Completing the square for H₈⁷⁺ as a square prism

Nuclei 1–4 (charge 1) are at height z = 0.48, 0.56 from the z axis, at azimuths 0°, 90°, 180° and 270°; nuclei 5–8 (charge 1) are at height z = −0.48, 0.56 from the z axis, at azimuths 0°, 90°, 180° and 270°. They are held fixed. An electron in ℝ³, at distances r₁, …, r₈ from them, has H = −½Δ − 1/r₁ − … − 1/r₈ in atomic units. We bound its ground energy E from below by an inequality that holds point by point.

Bounds are rounded outwards (lower ones down, upper ones up). Gaps, and the percentages of them closed, come from the printed numbers.

For any real vector field F, ‖∇ψ + Fψ‖² ≥ 0 shows that E is at least the infimum of W = V + ½div F − ½|F|², V being H's potential. With unit vectors uᵢ pointing away from the nuclei, div uᵢ = 2/rᵢ. So F = u₁ + u₂ + u₃ + u₄ + u₅ + u₆ + u₇ + u₈ cancels V exactly, but reaches |F| = 8 far away and proves only E ≥ −32.

The point group D₄h makes all 8 sites equivalent. The distances are
site | to 1 | to 2 | to 3 | to 4 | to 5 | to 6 | to 7 | to 8
1 | 0 | 0.792 | 1.12 | 0.792 | 0.96 | 1.24 | 1.48 | 1.24

Keep those cusps but let F = Σ fᵢuᵢ weaken with tᵢ = rᵢ/(rᵢ + 0.8). Then V + ½div F = Σ [(fᵢ − Zᵢ)/rᵢ + ½uᵢ·∇fᵢ], Zᵢ being the charges. Tuning the coefficients, and then searching among round ones nearby, gives
f₁ = 1 − 1.7t₁ − 3.1t₁² + 1.5t₁(t₂+t₄) + 0.1t₁t₃ + 1.2t₁t₅ + 0.3t₁(t₆+t₈) − 0.6t₁t₇,
and the others by symmetry. Far away every t is 1, so Σ fᵢ = 8×0.5 = 4 and W = −8. At some nearer points, in floating point, with W from the two rounded columns before it:
point | all tᵢ | all fᵢ | V + ½div F | ½F² | W
centroid | 0.48 0.48 0.48 0.48 0.48 0.48 0.48 0.48 | 0.46 0.46 0.46 0.46 0.46 0.46 0.46 0.46 | −8.226 | 0.000 | −8.226
midway 1–2 | 0.33 0.33 0.53 0.53 0.56 0.56 0.62 0.62 | 0.76 0.76 0.34 0.34 0.28 0.28 0.32 0.32 | −6.953 | 0.987 | −7.940
midway 1–5 | 0.38 0.54 0.60 0.54 0.38 0.54 0.60 0.54 | 0.71 0.34 0.33 0.34 0.71 0.34 0.33 0.34 | −6.931 | 1.040 | −7.971
midway 1–3 | 0.41 0.41 0.41 0.41 0.58 0.58 0.58 0.58 | 0.59 0.59 0.59 0.59 0.30 0.30 0.30 0.30 | −7.593 | 0.533 | −8.126
midway 1–6 | 0.44 0.44 0.56 0.56 0.44 0.44 0.56 0.56 | 0.55 0.55 0.34 0.34 0.55 0.55 0.34 0.34 | −7.569 | 0.567 | −8.136
At a nucleus W stays finite, but can depend on the direction of approach: −6.95 ± 0.66 at 1. The lowest value that a search finds is −8.226, at the distances 0.74, 0.74, 0.74, 0.74, 0.73, 0.73, 0.74, 0.73 from the nuclei. Points prove nothing between them, so interval arithmetic covers space, up to symmetry, with about 30000 boxes, and proves W ≥ −8.23 in all of them and beyond. Hence E ≥ −8.23.

W is concave in the coefficients, so tuning them is a convex problem. The proved floors below come from unrounded coefficients, tuned with a penalty on their size and a margin far away to spare boxes; the last column is the optimum without those, on sample points and uncertified. If ten million boxes give no proof, the penalty is raised, and the table counts only the last try. Gaps are measured from the top of −7.97127 ≤ E ≤ −7.97039, which 19 Sturmian shells give in 2.5 s.
terms in fᵢ | coefficients | E ≥ | gap/(−E) | boxes | time | optimum
tᵢ | 1 | −11 | 38% | 1000 | 0.2 s | −11.0
up to tᵢ² | 2 | −10.5 | 32% | 2000 | 0.2 s | −10.4
up to tᵢ⁴ | 4 | −8.74 | 9.7% | 20000 | 0.3 s | −8.72
up to tᵢ², tᵢtⱼ | 7 | −8.17 | 2.5% | 300000 | 2.7 s | −8.15
up to tᵢ³, tᵢtⱼ | 8 | −8.029 | 0.74% | 800000 | 7.1 s | −8.022
up to tᵢ⁴, tᵢtⱼ, tᵢ²tⱼ, tᵢtⱼ² | 19 | −7.987 | 0.21% | 6000000 | 42 s | −7.985

From the optimum −10.4, two more powers of tᵢ close 69% of the gap, and the products tᵢtⱼ instead close 93%. In the second row, 95% of the optimum's Lagrange multipliers sit within 0.04 of {1–8}, where W swings over −8.62 ± 1.75 with the direction. With the products that swing is ± 0.69. Leaving out one product and its symmetric partners lowers the optimum −8.15 to −8.22 for t₁t₂ (0.792 apart) and −8.20 for t₁t₅ (0.96 apart), but widens the fourth row's optimal gap by under a fifth for t₁t₃ (1.12 apart), t₁t₆ (1.24 apart) or t₁t₇ (1.48 apart).